Bounding H² instead of H: the Majorana–Hubbard model on a graph of six sites and six bonds

The γᵢ are Hermitian, with γᵢγⱼ + γⱼγᵢ = 2δᵢⱼ, and act on 8 states, of both fermion parities. A string is a Hermitian product such as iγ₁γ₂, and squares to 1. Enclose the lowest eigenvalue E₀ of
  H = iγ₁γ₂ + iγ₂γ₃ + iγ₃γ₄ + iγ₃γ₅ + iγ₄γ₆ + iγ₅γ₆ + 2γ₃γ₄γ₅γ₆

Bounds are rounded outwards (lower ones down, upper ones up). Percentages come from the rounded numbers as printed.

A sum Σ aP of mutually anticommuting strings squares to Σ a², so it is at least −√(Σ a²). Splitting the terms into such groups,
  iγ₂γ₃ + 2γ₃γ₄γ₅γ₆ ≥ −√(1 + 4) = −√5
  iγ₃γ₄ + iγ₃γ₅ ≥ −√(1 + 1) = −√2
  iγ₄γ₆ + iγ₅γ₆ ≥ −√(1 + 1) = −√2
  iγ₁γ₂ ≥ −1
and E₀ ≥ −1 − 2√2 − √5 ≥ −6.0645.

In H², only commuting pairs leave cross terms:
  2(iγ₁γ₂)(iγ₃γ₄) = −2γ₁γ₂γ₃γ₄
  2(iγ₁γ₂)(iγ₃γ₅) = −2γ₁γ₂γ₃γ₅
  2(iγ₁γ₂)(iγ₄γ₆) = −2γ₁γ₂γ₄γ₆
  2(iγ₁γ₂)(iγ₅γ₆) = −2γ₁γ₂γ₅γ₆
  2(iγ₁γ₂)(2γ₃γ₄γ₅γ₆) = 4iγ₁γ₂γ₃γ₄γ₅γ₆
  2(iγ₂γ₃)(iγ₄γ₆) = −2γ₂γ₃γ₄γ₆
  2(iγ₂γ₃)(iγ₅γ₆) = −2γ₂γ₃γ₅γ₆
  2(iγ₃γ₄)(iγ₅γ₆) = −2γ₃γ₄γ₅γ₆
  2(iγ₃γ₄)(2γ₃γ₄γ₅γ₆) = −4iγ₅γ₆
  2(iγ₃γ₅)(iγ₄γ₆) = 2γ₃γ₄γ₅γ₆
  2(iγ₃γ₅)(2γ₃γ₄γ₅γ₆) = 4iγ₄γ₆
  2(iγ₄γ₆)(2γ₃γ₄γ₅γ₆) = 4iγ₃γ₅
  2(iγ₅γ₆)(2γ₃γ₄γ₅γ₆) = −4iγ₃γ₄
So H² = 10 − 2γ₁γ₂γ₃γ₄ − 2γ₁γ₂γ₃γ₅ − 2γ₁γ₂γ₄γ₆ − 2γ₁γ₂γ₅γ₆ + 4iγ₁γ₂γ₃γ₄γ₅γ₆ − 2γ₂γ₃γ₄γ₆ − 2γ₂γ₃γ₅γ₆ − 4iγ₅γ₆ + 4iγ₄γ₆ + 4iγ₃γ₅ − 4iγ₃γ₄. Shifting H cancels iγ₄γ₆ and iγ₃γ₅: (H − 2)² = 14 − 2γ₁γ₂γ₃γ₄ − 2γ₁γ₂γ₃γ₅ − 2γ₁γ₂γ₄γ₆ − 2γ₁γ₂γ₅γ₆ + 4iγ₁γ₂γ₃γ₄γ₅γ₆ − 4iγ₁γ₂ − 2γ₂γ₃γ₄γ₆ − 2γ₂γ₃γ₅γ₆ − 4iγ₂γ₃ − 8γ₃γ₄γ₅γ₆ − 8iγ₅γ₆ − 8iγ₃γ₄.

Grouping again,
  −4iγ₂γ₃ − 8iγ₃γ₄ − 2γ₁γ₂γ₄γ₆ ≤ √(16 + 64 + 4) = 2√21
  −2γ₁γ₂γ₃γ₅ − 8iγ₅γ₆ ≤ √(4 + 64) = 2√17
  −2γ₂γ₃γ₄γ₆ − 2γ₂γ₃γ₅γ₆ − 8γ₃γ₄γ₅γ₆ ≤ √(4 + 4 + 64) = 6√2
  −4iγ₁γ₂ − 2γ₁γ₂γ₃γ₄ − 2γ₁γ₂γ₅γ₆ + 4iγ₁γ₂γ₃γ₄γ₅γ₆ ≤ 12 (term by term)
Thus (H − 2)² ≤ 26 + 6√2 + 2√17 + 2√21 and E₀ ≥ −5.204.

For an upper bound, start from the state with iγ₁γ₂ = iγ₃γ₄ = iγ₅γ₆ = −1. With c = cos θ and s = sin θ, U = exp(iθG/2) has U†PU = cP + i·sPG if P anticommutes with G. Apply U for
  G = iγ₂γ₄, c₁ = 24/25, s₁ = 7/25
Only products of the fixed strings have nonzero means in the starting state, so ⟨iγ₁γ₂⟩ = ⟨iγ₃γ₄⟩ = ⟨γ₃γ₄γ₅γ₆⟩ = −c₁ = −24/25, ⟨iγ₂γ₃⟩ = −s₁ = −7/25, ⟨iγ₃γ₅⟩ = ⟨iγ₄γ₆⟩ = 0, ⟨iγ₅γ₆⟩ = −1. This gives ⟨H⟩ = −24/25 − 7/25 − 24/25 − 1 + 2·(−24/25) = −5.12.

Hence −5.204 ≤ E₀ ≤ −5.12, a gap of 1.6% of the trial energy's depth below the spectrum's mean (at 0). Numerically (uncertified) E₀ ≈ −5.1312, so the lower bound has 87% of the slack.